Ground state of 4 logarithmic charges on the half-line x > −1 beside 2 fixed charges

4 classical unit charges move on the half-line x > −1, with the pair energy −ln|x − x′|. Each also has the energy U(x) = x − 5 ln|x + 1| − (1/2) ln|x|, from a uniform field, a charge 5 fixed at −1 and a charge 1/2 fixed at 0. Find the lowest energy E₀, and how many charges lie on each side of 0.

Bounds, including the cost of any other n, are rounded outwards (lower ones down, upper ones up). Gaps come from the printed bounds.

With the order fixed, and the number n of charges left of 0, every term is convex, so the energy lies above its tangent plane and a stationary point is that sector's minimum. Following Stieltjes, let y = Π(x − x_i). The force on x_i from the other mobile charges is y″/(2y′), and must equal U′ = 1 − 5/(x + 1) − (1/2)/x. So (x² + x)y″ + (−2x² + 9x + 1)y′ vanishes at all 4 zeros of y, and is a multiple of y. The leading power fixes the factor as −8x + λ, with λ still free.

Moving −8xy to the left leaves a tridiagonal eigenvalue problem for λ:
1 ↦ 8x
x ↦ 6x² + 9x + 1
x² ↦ 4x³ + 20x² + 4x
x³ ↦ 2x⁴ + 33x³ + 9x²
x⁴ ↦ 48x⁴ + 16x³
The leading minors of λ minus this matrix, by the three-term recursion, are
λ
λ² − 9λ − 8
λ³ − 29λ² + 148λ + 160
λ⁴ − 62λ³ + 1069λ² − 4400λ − 4992
λ⁵ − 110λ⁴ + 4013λ³ − 54784λ² + 201472λ + 234496

The last has 5 real roots. Each gives a y with a different n, as isolating its zeros in interval arithmetic shows, so every sector is covered. Σx and E use the unrounded zeros.
λ | Σx | zeros | n | E, at least
−0.919 | 24.459 | 2.201, 4.337, 7.063, 10.858 | 0 | −24.541311
7.791 | 20.104 | −0.12, 3.575, 6.404, 10.246 | 1 | −20.4425
19.48 | 14.26 | −0.3, −0.061, 5.313, 9.307 | 2 | −12.3301
33.623 | 7.189 | −0.436, −0.191, −0.038, 7.854 | 3 | 0.1881
50.025 | −1.013 | −0.538, −0.313, −0.135, −0.027 | 4 | 17.5601
Each sector attains its E, so −24.541311 ≤ E₀ ≤ −24.541310, with n = 0. Any other n costs at least 4.0 more. For n = 0, y ≈ x⁴ − 24.46x³ + 203.4x² − 672.5x + 732.0.

Cluster bounds, for comparison. Averaging over all subsets of m charges, E is 12/(m(m − 1)) times the mean energy of a subset in the weaker field tU, with t = (m − 1)/3. The same equation gives a subset's minimum. The last column is the gap per pair, relative to the unit coupling.
m | t | best positions | minimum | factor | lower bound | gap
2 | 1/3 | 2.877, 9.35 | −4.49407 | 6 | −26.965 | 40%
3 | 2/3 | 2.431, 5.605, 10.308 | −12.67340 | 2 | −25.347 | 13%